Is there a complete gap above band 2 of a hexagonal lattice with space group P6₃?

An atom in the infinite continuum has H = −∇² + V with

V = −0.6 [sin x − sin y − sin(x − y)] sin z − 0.8 [sin x − sin y − sin(x − y)] cos z − 0.5 [sin(2x − y) − sin(x − 2y) − sin(x + y)] sin z.

The coordinates are the phases bᵢ·r of the cell's reciprocal basis, so ∇² = ∂x² + ∂x∂y + ∂y² + 0.5∂z², with energies in units of ħ²b₁²/2m. Reciprocal vectors G = (h, j, l) have integer entries, and |G|² = h² + hj + j² + 0.5l². Bound Δ = min E₃(k) − max E₂(k), over the whole Brillouin zone of the primitive cell.

Bounds are rounded outwards (lower ones down, upper ones up), and squared distances are rounded up. Percentages and bounds on Δ come from the printed numbers, unless marked “before rounding” or “by slope”.

Term by term V ≥ −(0.6×3 + 0.8×3 + 0.5×3) = −5.7, and subdividing the cell proves V ≥ v = −2.6. Treated as separate oscillators (uncertified), the wells give Δ ≈ 1.6.

well at (in units of π) | per primitive cell | V | curvatures κ | quanta √(2κ) | lowest level
(2/3, 4/3, 0.20) | 2 | −2.60 | 1.30, 1.30, 1.30 | 1.61, 1.61, 1.61 | −0.19

Symmetry and time reversal leave 1/12 of the zone, a polyhedron with corners Γ = (0, 0, 0), A = (0, 0, 1/2), K′ = (2/3, −1/3, 0), K = (1/3, 1/3, 0), H′ = (2/3, −1/3, 1/2) and H = (1/3, 1/3, 1/2), where |k|² ≤ 11/24. Plane waves up to a cutoff give upper bounds. On the rest H(k) ≥ d(G) = (|G| − |k|max)² − 2.6. If every d exceeds 0.5, subtracting Σ V|G⟩⟨G|V/(d − 0.5) over them (Schur) gives a lower matrix, whose levels below 0.5 are lower bounds at every k. Where a coarse search puts the edges, the two matrices give:

G² up to | waves | least d | E₂ at Γ | E₃ at K′
2 | 23 | (√3 − 0.677)² − 2.6 ≈ −1.5 | ≤ −0.264, no lower bound | ≤ 0.278, no lower bound
4.5 | 73 | (√5 − 0.677)² − 2.6 ≈ −0.2 | ≤ −0.467, no lower bound | ≤ 0.162, no lower bound
7.5 | 157 | (√8 − 0.677)² − 2.6 ≈ 2.0 | [−0.4917, −0.4846] | [0.1389, 0.1482]
11.5 | 273 | (√12 − 0.677)² − 2.6 ≈ 5.2 | [−0.48672, −0.48630] | [0.14456, 0.14545]

With 273 waves, the symmetry points and corners show that Δ ≤ 0.146 + 0.487 = 0.633:

k | levels for V = 0 | lower bands, roughly | E₂ | E₃
Γ | 0, 1/2 (×2) | −0.61 | [−0.487, −0.486] | [0.269, 0.270]
A | 1/8 (×2), 9/8 (×14) | −0.55 | [−0.556, −0.554] | [0.414, 0.415]
M = (1/2, 0, 0) | 1/4 (×2), 3/4 (×6) | −0.55 | [−0.513, −0.511] | [0.179, 0.181]
K′ | 1/3 (×3) | −0.53 | [−0.528, −0.526] | [0.144, 0.146]
L = (1/2, 0, 1/2) | 3/8 (×4) | −0.53 | [−0.530, −0.528] | [0.227, 0.229]
H′ | 11/24 (×6) | −0.52 | [−0.526, −0.524] | [0.256, 0.258]

In between, use that H(k) − |k|² is affine in k. Cut the domain into eight cells and freeze the two lowest states of each centre. Their top Ritz value is at least E₂ and convex in k, so the corners prove E₂ ≤ −0.347:

corners (worst 6 cells) | top Ritz value there
Γ, A, H′, H | −0.347, −0.479, −0.359, −0.359
Γ, K′, K, (1/6, 1/6, 1/4) | −0.369, −0.362, −0.409, −0.465
(1/6, 1/6, 1/4), K′, (1/3, −1/6, 1/4), H | −0.468, −0.369, −0.468, −0.384
Γ, K′, (1/3, −1/6, 1/4), (1/6, 1/6, 1/4) | −0.401, −0.386, −0.492, −0.447
(1/6, 1/6, 1/4), K′, K, (1/2, 0, 1/4) | −0.437, −0.390, −0.436, −0.501
(1/3, −1/6, 1/4), (1/2, 0, 1/4), H′, H | −0.455, −0.500, −0.445, −0.408

For E₃, cut the domain afresh, and in each cell add to the lower matrix a large multiple of the projector on the centre's two lowest states. That has rank two, so the least eigenvalue μ is still at most E₃. For any point c, μ − |k − c|² is concave in k, so its least value at the corners bounds the whole cell. With rounded entries this gives E₃ ≥ 0.014, as the worst cell keeps the better bound that the same test gave on a larger cell, from which it was cut:

corners (worst 6 cells) | μ there | c | squared distance to c | least difference | bound kept from a larger cell
Γ, K′, (1/3, −1/6, 1/4), H | 0.241, 0.093, 0.259, 0.140 | (0.48, −0.03, 0.21) | 0.239, 0.093, 0.062, 0.143 | −0.003 | 0.016 on Γ, K′, H′, H
(1/6, 1/6, 1/4), K′, K, (1/2, 0, 1/4) | 0.235, 0.093, 0.108, 0.181 | (0.51, −0.01, 0) | 0.120, 0.079, 0.089, 0.032 | 0.014 | –
Γ, A, H′, H | 0.185, 0.392, 0.154, 0.151 | (0.33, 0, 0.33) | 0.164, 0.124, 0.127, 0.127 | 0.021 | –
(1/3, −1/6, 1/4), K′, H′, H | 0.236, 0.124, 0.232, 0.182 | (0.52, −0.04, 0.22) | 0.075, 0.089, 0.104, 0.144 | 0.035 | –
Γ, (1/3, −1/6, 0), K, (1/6, 1/6, 1/4) | 0.266, 0.240, 0.084, 0.259 | (0.26, 0.26, 0) | 0.203, 0.157, 0.017, 0.058 | 0.063 | –
(1/3, −1/6, 0), K′, (1/2, 0, 0), (1/6, 1/6, 1/4) | 0.239, 0.109, 0.162, 0.241 | (0.53, −0.2, 0.07) | 0.036, 0.021, 0.038, 0.150 | 0.088 | –

Conversely, E₂ ≥ −0.48672 at Γ and E₃ ≤ 0.14545 at K′, so Δ ≤ 0.63217. The slack is the distance to that, as a share of its size. Now bisect the worst cell repeatedly, each half keeping its parent's bound if that is better. Here the corner values and distances aren't rounded. For comparison, the last column uses only that √(E + 2.6) has slope at most 1 in k, with at least as many cells.

cells | max E₂ ≤ | min E₃ ≥ | Δ ≥ | slack | time | Δ ≥, by slope
3 + 3 | −0.297 | 0.005 | 0.302 | 52% | 0.5 s | −1.906
8 + 8 | −0.347 | 0.016 | 0.363 | 43% | 1.7 s | −1.654
40 + 40 | −0.451 | 0.124 | 0.575 | 9.0% | 11 s | −0.637
200 + 200 | −0.4821 | 0.1445 | 0.6266 | 0.88% | 49 s | −0.173
800 + 200 | −0.4862 | 0.1445 | 0.6307 | 0.23% | 73 s | 0.159

So 0.6307 ≤ Δ ≤ 0.63217, and the gap is complete. Before rounding, the cutoff's uncertainty in the two levels behind the upper bound makes up 97% of this interval. The cells that could still hold the edges are too spread out to locate them. The oscillator estimate is about 2.5 times the gap.

The same proof at other depths gives:

V scaled by | max E₂ | min E₃ | Δ
0.25 | [0.416, 0.424] | [0.319, 0.323] | [−0.105, −0.093]
0.5 | [0.167, 0.172] | [0.290, 0.291] | [0.118, 0.124]
0.75 | [−0.139, −0.136] | [0.232, 0.234] | [0.368, 0.373]
1 | [−0.48672, −0.4862] | [0.1445, 0.14545] | [0.6307, 0.63217]

The gap opens between 0.25 and 0.5 times this depth.